Cutting the dication of octadecanonaene into fragments: lower bounds in the Hubbard model

The neutral parent is C₁₈H₂₀, with the SMILES C=CC=CC=CC=CC=CC=CC=CC=CC=C. Its 18 carbons, numbered in that order, have one π orbital each, and the 17 bonds are 1–2–…–18. The Hamiltonian is H = −t Σ hᵢⱼ + U Σ nᵢ↑nᵢ↓, where hᵢⱼ = Σσ (c†ᵢσ cⱼσ + h.c.) hops along a bond. Here t = 1 and U = 2, so energies are in units of t.

We bound E₀, the lowest energy of this finite lattice model with 16 π electrons, using interacting pieces of at most four atoms.

Bounds are rounded outwards (lower ones down, upper ones up), unless marked “about”. Gaps and percentages come from the printed numbers.

From above, the best determinant found, which breaks spin symmetry with |n↑ − n↓| up to 0.42, gives −14.785 and a matrix-product state of bond dimension 200 gives E₀ ≤ −15.989, with a hopping energy of −20.7. For a lower bound, put xᵢ = nᵢ − 1 and qᵢ = xᵢ²/2. Since Σxᵢ = −2, the on-site terms equal 2Σqᵢ − 2, and any multiple μ(Σxᵢ + 2) can be subtracted. If H is cut into pieces, E₀ is at least the sum of their lowest eigenvalues, each taken over all electron numbers N and spins S (Anderson's bound).

Start with the stars (an atom and its neighbours). A piece that lies inside a larger one is dropped. Each term is shared equally among those of the 16 pieces that contain it. Here μ = −0.6, which leaves a constant of −0.8. Like pieces share a row.

piece | how many | N, S | energy ≥
−h₁₂ − 0.5h₂₃ + 2q₁ + q₂ + (2/3)q₃ + 0.6x₁ + 0.3x₂ + 0.2x₃ | 2 | 2, 0 | −1.602
−0.5(h₂₃ + h₃₄) + q₂ + (2/3)(q₃ + q₄) + 0.3x₂ + 0.2(x₃ + x₄) | 2 | 2, 0 | −1.037
−0.5(h₃₄ + h₄₅) + (2/3)(q₃ + q₄ + q₅) + 0.2(x₃ + x₄ + x₅) | 12 | 2, 0 | −1.079

So E₀ ≥ −0.8 − 2×1.602 − 2×1.037 − 12×1.079 = −19.026. The pieces' ground states disagree: ⟨h₂₃⟩ is 1.08 in {1, 2, 3} but 1.36 in {2, 3, 4} (the symmetry-averaged trial state has 1.00), and ⟨q₃⟩ is 0.217 in {2, 3, 4} but 0.350 in {1, 2, 3} (the trial state has 0.193). Moving a little of a term to the piece where it contributes the higher energy raises the sum.

The next table tunes the shares, then adds a free-electron piece that spans the whole graph (its minimum is −Σ|one-electron levels|), and then lets overlapping pieces trade terms Sᵢ·Sⱼ, xᵢxⱼ and longer hops that cancel in the sum. Each entry has its own tuned μ.

pieces | how many | atoms in each | equal | tuned | free piece | trades | gap/hopping energy | seconds
bonds | 17 | 2 | −24.94 | −24.76 | −19.84 | −19.84 | 19% | 1.6
stars | 16 | 3 | −18.78 | −18.28 | −17.98 | −17.50 | 7.3% | 2.6
connected sets of four | 15 | 4 | −18.38 | −17.29 | −17.24 | −16.79 | 3.9% | 4.1

For the connected sets of four, the three steps remove 46%, 2% and 19% of the equal shares' gap. Without the free piece, the tuned bonds do worse than simply dropping U, which gives about −21.89.

Here is a whole certificate on the connected sets of four, with the shares from the column “free piece” rounded. Here μ = −0.72, which leaves a constant of −0.56. Two pieces are left with no terms. Copies are images under the twofold symmetry of H. A piece's slack is its mean in the symmetry-averaged trial state less its bound.

piece | copies | N, S | energy ≥ | slack
−0.99h₁₂ − 0.96h₂₃ − 0.46h₃₄ + 2(q₁ + q₂) + 1.62q₃ + 0.47q₄ + 0.72x₁ + 0.71x₂ + 0.5x₃ + 0.24x₄ | 2 | 4, 0 | −2.278 | 0.073
−0.44h₃₄ − 0.76h₄₅ − 0.43h₅₆ + 0.38q₃ + 1.47q₄ + 1.55q₅ + 0.45q₆ + 0.2x₃ + 0.41x₄ + 0.48x₅ + 0.19x₆ | 2 | 4, 0 | −1.522 | 0.149
−0.07(h₄₅ + h₆₇) − 0.13h₅₆ + 0.06q₄ + 0.25q₅ + 0.3q₆ + 0.07q₇ + 0.03(x₄ + x₇) + 0.08(x₅ + x₆) | 2 | 3, 1/2 | −0.246 | 0.029
−0.23(h₅₆ + h₇₈) − 0.41h₆₇ + 0.2q₅ + 0.96q₆ + 0.87q₇ + 0.24q₈ + 0.1(x₅ + x₈) + 0.25x₆ + 0.27x₇ | 2 | 4, 0 | −0.778 | 0.089
−0.28(h₆₇ + h₈₉) − 0.47h₇₈ + 0.29(q₆ + q₉) + 1.01q₇ + 1.14q₈ + 0.13(x₆ + x₉) + 0.32x₇ + 0.3x₈ | 2 | 4, 0 | −0.918 | 0.106
−0.05(h₇₈ + h₉,₁₀) − 0.09h₈₉ + 0.05(q₇ + q₁₀) + 0.21q₈ + 0.2q₉ + 0.02(x₇ + x₁₀) + 0.06(x₈ + x₉) | 2 | 4, 0 | −0.169 | 0.022
−0.38(h₈₉ + h₁₀,₁₁) − 0.65h₉,₁₀ + 0.41(q₈ + q₁₁) + 1.46(q₉ + q₁₀) + 0.18(x₈ + x₁₁) + 0.43(x₉ + x₁₀) | 1 | 3, 1/2 | −1.255 | 0.143
−0.01(h₁₂ + h₁₇,₁₈) − 0.04(h₂₃ + h₁₆,₁₇) − 0.1(h₃₄ + h₁₅,₁₆) − 0.17(h₄₅ + h₁₄,₁₅) − 0.21(h₅₆ + h₁₃,₁₄) − 0.24(h₆₇ + h₁₂,₁₃) − 0.25(h₇₈ + h₈₉ + h₉,₁₀ + h₁₀,₁₁ + h₁₁,₁₂) + 0.01(x₂ + x₁₇) + 0.02(x₃ + x₁₆) + 0.04(x₄ + x₁₅) + 0.06(x₅ + x₁₄) + 0.07(x₆ + x₁₃) + 0.08(x₇ + x₈ + x₉ + x₁₀ + x₁₁ + x₁₂) | 1 | free | −3.617 | 0.188

So E₀ ≥ −0.56 − 2×2.278 − 2×1.522 − 2×0.246 − 2×0.778 − 2×0.918 − 2×0.169 − 1.255 − 3.617 = −17.254. The slacks of all copies add up to 1.267, which is this certificate's gap up to rounding, and 24% of that lies in the piece on {3, 4, 5, 6} and its image. The best entry in the table of all the cuts gives −16.79 ≤ E₀ ≤ −15.989.